Confining the equilibrium size of ¹Σ⁺ in two electrons on three charges 1/2 (line with spacings R and 2R)

Two electrons move in the continuum around fixed point charges: X(1), X(2) and X(3) lie on a line in that order, with spacings R and 2R. In atomic units Ĥ = h₁ + h₂ + 1/r₁₂ + C/R, with h = −∇²/2 − (1/2)/r_X(1) − (1/2)/r_X(2) − (1/2)/r_X(3). Here C/R is the centres' exact repulsion, so C is (1/4)/1 + (1/4)/2 + (1/4)/3 ≈ 0.458. The point group is C∞v, of whose rotations about the z axis only multiples of 45° are used to sort the states. E(R) is the lowest level in ¹Σ⁺ (totally symmetric). Where is its minimum, with the shape held fixed?

Bounds are rounded outwards (lower ones down, upper ones up), C is rounded down in the bound for small R, and each chord's constant term comes from its rounded slope. Gaps and percentages come from the printed numbers, and the gaps are rounded up.

At each size, h is replaced by certified lower bounds on its levels, and 1/r₁₂ by the smaller (Q r₁₂ Q)⁻¹ on a set Q of orbital pairs. That is Bazley's lower bound on E, and it also gives a ρ below the next level. A normalized ψ of K correlated Gaussians gives the upper bound λ, with residual r = (Ĥ − λ)ψ. For a shift c that makes Ĥ + c positive, (Ĥ − E)(Ĥ − ρ)/(Ĥ + c) ≥ 0. This weighted form of Temple's inequality puts E within the gap μ(ρ + c)/(ρ − λ) of λ, for a certified μ ≥ ⟨r|(Ĥ + c)⁻¹|r⟩, rounded up far enough to cover the rounding of λ. An uncertified scan with a small basis locates the well and guides the choice of sizes. At R = 1.33, where ρ = −0.285 and c = 1.566:

K | λ | weighted gap
8 | −0.407 | 0.0115·1.281/0.122 ≤ 0.121
16 | −0.4112 | 0.00300·1.281/0.1262 ≤ 0.0305
32 | −0.41228 | 0.000532·1.281/0.12728 ≤ 0.00536
64 | −0.412476 | 7.12×10⁻⁵·1.281/0.127476 ≤ 0.000716
128 | −0.4125018 | 6.32×10⁻⁶·1.281/0.1275018 ≤ 0.0000635
256 | −0.41250387 | 9.62×10⁻⁷·1.281/0.12750387 ≤ 0.00000967

The well's lowest upper bound is U = −0.41250387, at R = 1.33. Other sizes, each with its own c, can do with fewer Gaussians where they lie well above that:

R | Bazley | ρ | K | λ | weighted gap | best lower bound L | seconds
0.6 | −0.2891 | −0.089 | 8 | −0.2726 | 0.0103·1.838/0.1836 ≤ 0.1032 | −0.2891 | 12
1 | −0.4083 | −0.249 | 64 | −0.399635 | 5.84×10⁻⁵·1.463/0.150635 ≤ 0.000568 | −0.400203 | 12
1.21 | −0.4183 | −0.276 | 128 | −0.4112468 | 6.25×10⁻⁶·1.336/0.1352468 ≤ 0.0000618 | −0.4113086 | 16
1.29 | −0.4200 | −0.282 | 256 | −0.41237801 | 5.84×10⁻⁷·1.293/0.13037801 ≤ 0.00000580 | −0.41238381 | 41
1.315 | −0.4189 | −0.284 | 256 | −0.41248670 | 6.16×10⁻⁷·1.278/0.12848670 ≤ 0.00000613 | −0.41249283 | 43
1.33 | −0.4190 | −0.285 | 256 | −0.41250387 | 9.62×10⁻⁷·1.281/0.12750387 ≤ 0.00000967 | −0.41251354 | 35
1.345 | −0.4190 | −0.286 | 256 | −0.41248763 | 7.40×10⁻⁷·1.264/0.12648763 ≤ 0.00000740 | −0.41249503 | 31
1.37 | −0.4185 | −0.287 | 256 | −0.41239073 | 6.77×10⁻⁷·1.249/0.12539073 ≤ 0.00000675 | −0.41239748 | 32
1.45 | −0.4173 | −0.290 | 128 | −0.4115720 | 6.47×10⁻⁶·1.224/0.1215720 ≤ 0.0000652 | −0.4116372 | 17
1.7 | −0.4104 | −0.296 | 64 | −0.405719 | 7.75×10⁻⁵·1.145/0.109719 ≤ 0.000809 | −0.406528 | 15
2.5 | −0.3810 | −0.312 | 16 | −0.3773 | 0.00344·0.805/0.0653 ≤ 0.0425 | −0.3810 | 16
5.5 | −0.3192 | −0.270 | 8 | −0.3154 | 0.00569·0.647/0.0454 ≤ 0.0811 | −0.3192 | 9.9
12 | −0.2777 | −0.269 | 8 | −0.2738 | 0.00175·0.633/0.0048 ≤ 0.2308 | −0.2777 | 20

Scaling lengths by R turns R²Ĥ into a kinetic energy plus R times a fixed potential, so R²E is concave and lies above its chords. Between sizes a and b, R²(E − U) is therefore at least its own chord less |U|(R − a)(b − R). Give each size with L > U the reach w = R√((L − U)/|U|), rounded down. By Cauchy–Schwarz, E stays above U between two sizes whose reaches add up to more than the step between them:

R | L − U | w | w + next w, against the step
0.6 | 0.12340387 | 0.328 | 0.5 > 0.4
1 | 0.01230087 | 0.172 | 0.2371 > 0.21
1.21 | 0.00119527 | 0.0651 | 0.0871 > 0.08
1.29 | 0.00012006 | 0.022 | 0.0288 > 0.025
1.315 | 0.00001104 | 0.0068 | —
1.33 | −0.00000967 | no reach | —
1.345 | 0.00000884 | 0.00622 | 0.02822 > 0.025
1.37 | 0.00010639 | 0.022 | 0.0884 > 0.08
1.45 | 0.00086667 | 0.0664 | 0.2704 > 0.25
1.7 | 0.00597587 | 0.204 | 0.894 > 0.8
2.5 | 0.03150387 | 0.69 | 3.3 > 3
5.5 | 0.09330387 | 2.61 | 9.46 > 6.5
12 | 0.13480387 | 6.85 | —

For small R, uniting the centres and dropping the electrons' repulsion (1s², charge 3/2) gives E ≥ −2.25 + 0.4583/R, which is at least 0.04 up to R = 0.2. Its reach there is 0.209, and 0.537 > 0.4 joins it to R = 0.6. For large R, the lowest level of h is above −0.1889 at R = 12 and never falls on stretching (Lieb and Simon), so from there on E ≥ −0.3778 > U. Over all R, then, E is lowest between R = 1.315 and 1.345 (±1.1%). The chords there, rounded down to R²E ≥ 0.72464091 − 1.09348580R and 0.73495584 − 1.10124139R, keep E above −0.4125186 and −0.4125189, so that minimum is in [−0.4125189, −0.41250387]. The minimum is between 0.16250387 and 0.1625189 below separated centres with one 1s electron on a charge 1/2 and one 1s electron on another charge 1/2 (−1/8 − 1/8 = −0.25), a depth known to ±0.0046%. Other ways of breaking up, or of changing shape, may lie lower. Bazley's bounds alone first exceed U at R = 1 and 1.7, going outwards.